Is there a complete gap above band 1 of an oblique lattice with plane group p1?

An atom in the infinite continuum has H = −∇² + V with

V = −0.5 sin x − 0.6 cos y − 0.4 cos(x − y).

The coordinates are the phases bᵢ·r of the cell's reciprocal basis, so ∇² = ∂x² + 0.5∂x∂y + 1.25∂y², with energies in units of ħ²b₁²/2m. Reciprocal vectors G = (h, j) have integer entries, and |G|² = h² + 0.5hj + 1.25j². Bound Δ = min E₂(k) − max E₁(k), over the whole Brillouin zone of the primitive cell. Γ is the point k = 0.

Bounds are rounded outwards (lower ones down, upper ones up), and squared distances are rounded up. Percentages and bounds on Δ come from the printed numbers, unless marked “before rounding” or “by slope”.

Term by term V ≥ −(0.5×1 + 0.6×1 + 0.4×1) = −1.5, and subdividing the cell proves V ≥ v = −1.31. Treated as separate oscillators (uncertified), the wells give Δ ≈ 1.1.

well at (in units of π) | per primitive cell | V | curvatures κ | quanta √(2κ) | lowest level
(0.34, 0.13) | 1 | −1.30 | 0.621, 1.06 | 1.11, 1.46 | −0.02

Symmetry and time reversal leave 1/2 of the zone, a polygon with corners (5/38, −10/19), (−5/38, 10/19), (23/38, −8/19), (15/38, 8/19) and (15/38, −11/19), where |k|² ≤ 35/76. Plane waves up to a cutoff give upper bounds. On the rest H(k) ≥ d(G) = (|G| − |k|max)² − 1.31. If every d exceeds 0.9, subtracting Σ V|G⟩⟨G|V/(d − 0.9) over them (Schur) gives a lower matrix, whose levels below 0.9 are lower bounds at every k. Where a coarse search puts the edges, the two matrices give:

G² up to | waves | least d | E₁ at (1/2, −1/2) | E₂ at (1/2, 0)
4 | 11 | (√4.25 − 0.679)² − 1.31 ≈ 0.6 | ≤ −0.106, no lower bound | ≤ 0.313, no lower bound
7 | 23 | (√8.75 − 0.679)² − 1.31 ≈ 3.9 | [−0.14940, −0.14864] | [0.30083, 0.30142]
17 | 51 | (√18.25 − 0.679)² − 1.31 ≈ 11.6 | [−0.149088, −0.149087] | [0.301112, 0.301113]

With 51 waves, the symmetry points and corners show that Δ ≤ 0.302 + 0.15 = 0.452:

k | levels for V = 0 | E₁ | E₂
Γ | 0, 1 (×2) | [−0.297, −0.296] | [0.769, 0.770]
(1/2, 0) | 1/4 (×2) | [−0.223, −0.222] | [0.301, 0.302]
(0, 1/2) | 5/16 (×2) | [−0.200, −0.199] | [0.412, 0.413]
(1/2, −1/2) | 7/16 (×2) | [−0.150, −0.149] | [0.396, 0.397]
(5/38, −10/19) | 0.33 (×2) | [−0.193, −0.192] | [0.417, 0.418]
(23/38, −8/19) | 0.46 (×3) | [−0.158, −0.157] | [0.391, 0.392]

In between, use that H(k) − |k|² is affine in k. Cut the domain into six cells and freeze the lowest state of each centre. Its energy is at least E₁ and convex in k, so the corners prove E₁ ≤ 0.013:

corners | top Ritz value there
(0, 0), (−5/38, 10/19), (15/38, 8/19) | −0.183, −0.112, −0.031
(5/38, −10/19), (0, 0), (5/19, −1/19) | −0.050, −0.272, −0.233
(5/38, −10/19), (23/38, −8/19), (5/19, −1/19) | −0.077, −0.048, −0.188
(5/38, −10/19), (23/38, −8/19), (15/38, −11/19) | −0.123, −0.060, −0.146
(5/19, −1/19), (0, 0), (15/38, 8/19) | −0.244, −0.247, 0.013
(5/19, −1/19), (23/38, −8/19), (15/38, 8/19) | −0.221, −0.004, 0.007

For E₂, cut the domain afresh, and in each cell add to the lower matrix a large multiple of the projector on the centre's lowest state. That has rank one, so the least eigenvalue μ is still at most E₂. For any point c, μ − |k − c|² is concave in k, so its least value at the corners bounds the whole cell. With rounded entries this gives E₂ ≥ 0.108:

corners | μ there | c | squared distance to c | least difference
(0, 0), (−5/38, 10/19), (15/38, 8/19) | 0.737, 0.368, 0.325 | (0.17, 0.47) | 0.345, 0.087, 0.049 | 0.276
(5/38, −10/19), (0, 0), (5/19, −1/19) | 0.299, 0.767, 0.444 | (0.17, −0.39) | 0.028, 0.186, 0.167 | 0.271
(5/38, −10/19), (23/38, −8/19), (5/19, −1/19) | 0.342, 0.303, 0.454 | (0.4, −0.46) | 0.087, 0.049, 0.199 | 0.254
(5/38, −10/19), (23/38, −8/19), (15/38, −11/19) | 0.402, 0.350, 0.387 | (0.42, −0.46) | 0.099, 0.040, 0.020 | 0.303
(5/19, −1/19), (0, 0), (15/38, 8/19) | 0.455, 0.733, 0.316 | (0.36, 0.28) | 0.164, 0.278, 0.029 | 0.287
(5/19, −1/19), (23/38, −8/19), (15/38, 8/19) | 0.418, 0.309, 0.335 | (0.5, −0.01) | 0.064, 0.201, 0.221 | 0.108

Conversely, E₁ ≥ −0.14908767 at (1/2, −1/2) and E₂ ≤ 0.30111273 at (1/2, 0), so Δ ≤ 0.45020040. The slack is the distance to that, as a share of its size. Now bisect the worst cell repeatedly, each half keeping its parent's bound if that is better. Here the corner values and distances aren't rounded. For comparison, the last column uses only that √(E + 1.31) has slope at most 1 in k, with at least as many cells.

cells | max E₁ ≤ | min E₂ ≥ | Δ ≥ | slack | time | Δ ≥, by slope
3 + 3 | 0.143 | −0.089 | −0.232 | 152% | 20 ms | −2.736
6 + 6 | 0.013 | 0.111 | 0.098 | 78% | 54 ms | −1.700
24 + 24 | −0.100 | 0.294 | 0.394 | 12% | 0.2 s | −0.402
100 + 100 | −0.14890 | 0.30111 | 0.45001 | 0.042% | 1.2 s | 0.143
400 + 100 | −0.14908713 | 0.30111238 | 0.45019951 | 0.00020% | 2.3 s | 0.349

So 0.45019951 ≤ Δ ≤ 0.45020040, and the gap is complete. Before rounding, the cutoff's uncertainty in the two levels behind the upper bound makes up 65% of this interval. Discarding the cells whose bounds rule them out puts the maximum within 0.0041 of (1/2, −1/2) and the minimum within 0.0023 of (1/2, 0), up to symmetry, so the gap is indirect. The oscillator estimate is about 2.4 times the gap.

The same proof at other depths gives:

V scaled by | max E₁ | min E₂ | Δ
0.25 | [0.345, 0.346] | [0.298, 0.299] | [−0.048, −0.046]
0.5 | [0.200, 0.202] | [0.319, 0.320] | [0.117, 0.120]
0.75 | [0.032, 0.034] | [0.319, 0.320] | [0.285, 0.288]
1 | [−0.14908767, −0.14908713] | [0.30111238, 0.30111273] | [0.45019951, 0.45020040]

The gap opens between 0.25 and 0.5 times this depth.